The mixture A₂B₂ in a two-dimensional trap, with Coulomb forces

Two bosons A of mass 4 and two bosons B of mass 1 move in ℝ², each with p²/2m + ½mx² (ħ = ω = 1). A pair at distance r has V = 1/r for AA, V = 1/r for AB and V = 1/r for BB. E is the ground-state energy.

Bounds, including those on the pairs' levels, are rounded outwards (lower ones down, upper ones up). The gap and its percentage come from the printed numbers.

The total mass is 8 + 2 = 10. Post's identity makes H − 1 a sum of pair terms ½wp² + ½kr² + V, with k = mm′/10 and w = (m + m′)²/(10mm′). Bazley's projection certifies their levels.
pair | number | k | w | √(wk) | first order | level ≥
AA | 1 | 8/5 | 2/5 | 0.8000 | 0.8000 + 2.5066 | 2.4236
AB | 4 | 2/5 | 5/8 | 0.5000 | 0.5000 + 1.5853 | 1.5236
BB | 1 | 1/10 | 2/5 | 0.2000 | 0.2000 + 1.2533 | 0.8664
So E ≥ 1 + 2.4236 + 4 × 1.5236 + 0.8664 = 10.3844.

The internal kinetic energy of A₂ and B₂ can be reshared, since any normalized mix of pᵢ − P/N, pⱼ − P′/N′ and two species' relative momentum is conjugate to r, with P and P′ their total momenta. A share s from N bosons of total mass M gives like pairs w = 4s/M, and n unlike pairs √w = Σ√(s(N − 1)²/Mn) + √((M + M′)²/10MM′n). A gives 0.8 (was 4/5) to AA and 0.2 (was 1/5) to AB; B gives 0.79 (was 4/5) to AB and 0.21 (was 1/5) to BB (0.44 s to optimize).
pair | w, rounded down | √(wk) | first order | level ≥
AA | 0.8 × 1/2 ≥ 0.40000 | 0.8000 | 0.8000 + 2.5066 | 2.4236
AB | [√(0.2 × 1/32) + √(0.79 × 1/8) + √(5/32)]² ≥ 0.62186 | 0.4987 | 0.4987 + 1.5873 | 1.5226
BB | 0.21 × 2 ≥ 0.42000 | 0.2049 | 0.2049 + 1.2381 | 0.8705
Now E ≥ 1 + 2.4236 + 4 × 1.5226 + 0.8705 = 10.3845.

From above take exp(−½Σar²), with a = 0.65 for AA, 0.18 for AB and −0.011 for BB. A pair has ⟨r²⟩ = R and ⟨1/r⟩ = √(π/R), where R is its resistance in a network of conductances a. Modes within A have stiffness 2 × 0.65 + 2 × 0.18 = 1.66 and within B have stiffness 2 × 0.18 − 2 × 0.011 = 0.338. Energies are rounded up.
pair | R | (1/2)a(1/m + 1/m′) | (1/2)kR | ⟨V⟩ | all such pairs
AA | 2/1.66 ≈ 1.2048 | 0.1625 | 0.9639 | 1.6148 | 2.7412
AB | (1/2)/1.66 + (1/2)/0.338 + 1/0.7200 ≈ 3.1694 | 0.1125 | 0.6339 | 0.9957 | 6.9684
BB | 2/0.338 ≈ 5.917 | −0.0110 | 0.2959 | 0.7287 | 1.0136
With the centre of mass, E ≤ 11.7232.

So 10.3845 ≤ E ≤ 11.7232. The gap 1.3387 is 21% of the trial state's Σ|⟨V⟩| = 6.33, and resharing gained little. Gaussians of the unrounded widths overshoot the reshared levels by totals of 0.3211 for AA, 0.8204 for AB and 0.1896 for BB, leaving 0.0076 for the trial state's extra kinetic energy and rounding.

Scaling every V gives:
V for AB | A's share to AB | Post | reshared | upper
0.2/r | 0.2 | 5.756 | 5.756 | 5.874
4/r | 0.2 | 20.888 | 20.888 | 26.654